The first gap of a non-separable three-dimensional optical lattice, without searching the zone

An atom in the infinite continuum has H = −(∂x² + ∂y² + 0.75∂z²) + V, of period 2π in each coordinate, with

V = −C₁ − C₂ − 0.6 C₃ + 0.3 C₄ + 0.6 C₅ − C₆
C₁ = cos x
C₂ = cos y
C₃ = cos z
C₄ = cos x cos z
C₅ = cos x cos 2y
C₆ = cos x cos 2y cos z

All quantities are dimensionless, and Eₙ(k) is the nth Bloch level. Bound Δ = min E₂(k) − max E₁(k).

Bounds are rounded outwards (lower ones down, upper ones up). Percentages and bounds on Δ come from the printed numbers.

First compare with separable potentials. For factors in [−1, 1], a product falls short of 1 by at most the sum of their shortfalls, and is at most the mean of their squares. Both bounds are exact at the origin:

−1 + cos x + cos z ≤ C₄ ≤ 1/2 + (1/4) cos 2x + (1/4) cos 2z
−1 + cos x + cos 2y ≤ C₅ ≤ 1/2 + (1/4) cos 2x + (1/4) cos 4y
−2 + cos x + cos 2y + cos z ≤ C₆ ≤ 1/2 + (1/6) cos 2x + (1/6) cos 4y + (1/6) cos 2z
V ≥ V₋ = −1.4 − 0.1 cos x − (1/6) cos 2x − cos y + 0.6 cos 2y − (1/6) cos 4y − 0.3 cos z − (1/6) cos 2z
V ≤ V₊ = 2.45 − 2 cos x + 0.225 cos 2x − cos y − cos 2y + 0.15 cos 4y − 1.6 cos z + 0.075 cos 2z

Their bands are sums of one-dimensional bands, whose edges are periodic or antiperiodic levels. Leaving out the constants:

axis | V₋: band 1 starts above | V₋: band 2 starts above | V₊: band 1 ends below
x | −0.010 | 0.298 | −0.996
y | −0.322 | 0.397 | −0.656
z | −0.070 | 0.332 | −0.849

So E₁ ≤ 2.45 − 0.996 − 0.656 − 0.849 = −0.051 and, exciting along x, E₂ ≥ −1.4 + 0.298 − 0.322 − 0.07 = −1.494. These bounds overlap, so they don't decide whether there is a gap.

Next put walls at x, y, z = ±π. Every Bloch state is allowed by free (Neumann) walls, and every state within hard (Dirichlet) walls obeys any Bloch condition. So at all k, E₂ is at least the second free level N₂, and E₁ at most the first hard level D₁. The box's states separate by parity. Term by term V ≥ −(1×1 + 1×1 + 0.6×1 + 0.3×1 + 0.6×1 + 1×1) = −4.5, and subdividing the cell proves V ≥ v = −2.71.

The factor cosⁿ(x/2) vanishes on the walls, and has ⟨−∂x²⟩ = n²/(8n − 4) and ⟨cos hx⟩ = n!²/[(n − h)!(n + h)!]. The product with n = 2, 2 and 2 has kinetic energy 1/3 + 1/3 + 1/4, and ⟨C₁⟩ = 2/3, ⟨C₂⟩ = 2/3, ⟨C₃⟩ = 2/3, ⟨C₄⟩ = 4/9, ⟨C₅⟩ = 1/9 and ⟨C₆⟩ = 2/27. So D₁ ≤ −0.690.

N₂ is the least of the second all-even free level and the other parities' lowest ones.

In large bases of sines and cosines, Ritz's method and a Schur complement, with V ≥ −2.71 on the omitted functions, give:

walls | first function | its energy | lowest level | second level
free | 1 | 0 | [−0.869, −0.868] | [0.063, 0.064]
free | sin(z/2) | 0.4875 | [−0.37258, −0.37257] | –
free | sin(y/2) | 0.75 | [0.041, 0.042] | –
free | sin(x/2) | 0.75 | [−0.023, −0.022] | –
free | sin(y/2) sin(z/2) | 1.2375 | [0.333, 0.334] | –
free | sin(x/2) sin(z/2) | 1.3125 | [0.585, 0.586] | –
free | sin(x/2) sin(y/2) | 1.5 | [0.946, 0.947] | –
free | sin(x/2) sin(y/2) sin(z/2) | 2.0625 | [1.600, 1.601] | –
hard | cos(x/2) cos(y/2) cos(z/2) | −0.5375 | [−0.74334, −0.74333] | –

So N₂ ≥ −0.37258, from the sin(z/2) level, D₁ ≤ −0.74333, and Δ ≥ 0.37075. Conversely, E₂ ≤ −0.37257 at k = (0, 0, 1/2) and E₁ ≥ −0.74334 at (1/2, 1/2, 1/2), so Δ ≤ 0.37077. Reflected in the walls, a box's states are Bloch states, and here the walls lose nothing within the precision. Smaller bases, with at least one function for each level, fall short of that upper bound on Δ as follows.

kinetic energy up to | free functions | N₂ ≥ | D₁ ≤ | Δ ≥ | relative shortfall | time
1 | 13 | −2.03 | −0.53 | −1.50 | 505% | 41 ms
2.5 | 36 | −0.64 | −0.56 | −0.08 | 122% | 0.1 s
5 | 88 | −0.405 | −0.734 | 0.329 | 11% | 42 ms
10 | 213 | −0.3738 | −0.7417 | 0.3679 | 0.77% | 54 ms
20 | 548 | −0.37259 | −0.74332 | 0.37073 | 0.011% | 0.1 s

Moving one pair of walls to 0 and 2π gives N₂ ≥ −0.827 and D₁ ≤ 0.045 for x; N₂ ≥ −0.837 and D₁ ≤ 0.198 for y; N₂ ≥ −0.818 and D₁ ≤ −0.296 for z. Each of these fails to separate the bands.